Lower bounds from smaller clusters, for charges (+5, −1, −1, −1, −2) of masses (1, 1, 1, 1, 1) in a plane

Five point charges move in a continuous plane, with H = Σ pᵢ²/2mᵢ + Σᵢ<ⱼ qᵢqⱼ/rᵢⱼ and ħ = 1. Particles 1 to 5 have charges +5, −1, −1, −1, −2 and masses 1, 1, 1, 1, 1. E is the bottom of the spectrum, at zero total momentum. No exclusion principle is imposed, as if identical particles were bosons or all had different internal states. Labels such as 12 name groups of particles. Bound E by splitting H.

Bounds are rounded outwards (lower ones down, upper ones up). Gaps, and percentages of them, come from the printed numbers.

If H is split into pieces, E is at least the sum of their ground energies. An attraction −g/r with kinetic energy νk²/2, where the momentum k is conjugate to the separation, has the ground energy −2g²/ν. An isolated pair has ν = 1/mᵢ + 1/mⱼ:
attracting pairs | g | ν | energy alone
12, 13, 14 | 5 | 2 | −25
15 | 10 | 2 | −100

Drop the repulsions (23, 24, 25, 34, 35, 45) and divide each particle's kinetic energy equally among its attractions. Rounded down, the pairs get ν₁₂ = ν₁₃ = ν₁₄ = ν₁₅ = 1.25, so E ≥ −2[3 × 25/1.25 + 100/1.25] = −280.00. Better, particle 1 gives all to 15. Then ν₁₂ = ν₁₃ = ν₁₄ = 1; ν₁₅ = 2, and E ≥ −2[3 × 25/1 + 100/2] = −250.00.

At zero total momentum p₁ can be eliminated, and any combination Σcₙpₙ with cⱼ − cᵢ = 1 (and c₁ = 0) is conjugate to the separation of i and j. A semidefinite program picks
k₁₂ = p₂ + 0.21p₃ + 0.21p₄ + 0.13p₅, ν₁₂ = 1.594
k₁₃ = 0.21p₂ + p₃ + 0.21p₄ + 0.13p₅, ν₁₃ = 1.594
k₁₄ = 0.21p₂ + 0.21p₃ + p₄ + 0.13p₅, ν₁₄ = 1.594
k₁₅ = 0.37p₂ + 0.37p₃ + 0.37p₄ + p₅, ν₁₅ = 1.908
To three decimals, Σνk² is 1.996p₂² + 1.996p₃² + 1.996p₄² + 1.989p₅² + 2.002p₂·p₃ + 2.002p₂·p₄ + 2p₂·p₅ + 2.002p₃·p₄ + 2p₃·p₅ + 2p₄·p₅, and twice the kinetic energy is 2p₂² + 2p₃² + 2p₄² + 2p₅² + 2p₂·p₃ + 2p₂·p₄ + 2p₂·p₅ + 2p₃·p₄ + 2p₃·p₅ + 2p₄·p₅. Unrounded, the latter minus the former is positive semidefinite. So E ≥ −2[3 × 25/1.594 + 100/1.908] ≥ −198.93.

A triple can also keep part of a repulsion. Each takes a positive part of the kinetic form, which fixes its three ν (rounded here, with their shares of the isolated values; the rest of each is spent in triples that lack that pair). Its energy is at least inf (hφ)/φ for its Hamiltonian h and any φ > 0 (Barta). Here log φ is a polynomial of 255 terms in compactified distances, and Bernstein expansions verify the infimum. With optimized shares:
123 (and likewise 124, 134): potential −1.175/r₁₂ − 1.175/r₁₃ + 1/r₂₃, with ν₁₂ = 0.4819 (24%), ν₁₃ = 0.4819 (24%), ν₂₃ = 0.3508 (18%). Its pair 12 alone would have −5.730, and the triple is above −7.129.
125 (and likewise 135, 145): potential −2.65/r₁₂ − (10/3)/r₁₅ + 2/r₂₅, with ν₁₂ = 0.8515 (43%), ν₁₅ = 0.6638 (33%), ν₂₅ = 0.5658 (28%). Its pair 15 alone would have −33.48, and the triple is above −36.622.
So E ≥ −3 × 7.129 − 3 × 36.622 ≥ −131.26.

From above, 300 correlated Gaussians give E ≤ −126.78, in ball arithmetic. Relative to that energy:
pieces | E ≥ | gap | seconds
pairs, equal shares | −280.00 | 121% | –
pairs, tuned shares | −250.00 | 97% | –
pairs, mixed momenta | −198.93 | 57% | 0.04
triples | −131.26 | 3.5% | 120
Thus −131.26 ≤ E ≤ −126.78, from the row for triples. Triples close 94% of the gap that pairs leave.

The rest is uncertified. The triples' own trial energies add up to −130.27, so up to about 22% of their gap comes from bounding them, and the rest from the splitting. With the repulsions dropped, the best triples would give about −196. In the Gaussian state the repulsion is 11.8 (23, 24, 34) and 35.3 (25, 35, 45), or 65% of the pairs' gap of 72.15. Each triple's mean in that state exceeds its bound. The last column is the loss, relative to |E|, of the best splitting without that triple and its copies.
triple | mean | excess, over all copies | loss without it
123 (×3) | −6.585 | 1.632 | 11%
125 (×3) | −35.677 | 2.835 | 35%

The relaxations' optimal ⟨1/r⟩, beside the Gaussian state's:
pairs | coupling | pairs' optimum | triples' optimum | Gaussians
12, 13, 14 | −5 | 12.5 | 7.5 | 7.07
15 | −10 | 21.0 | 19 | 19.5
23, 24, 34 | +1 | dropped | 3.5 | 3.94
25, 35, 45 | +2 | dropped | 5.6 | 5.89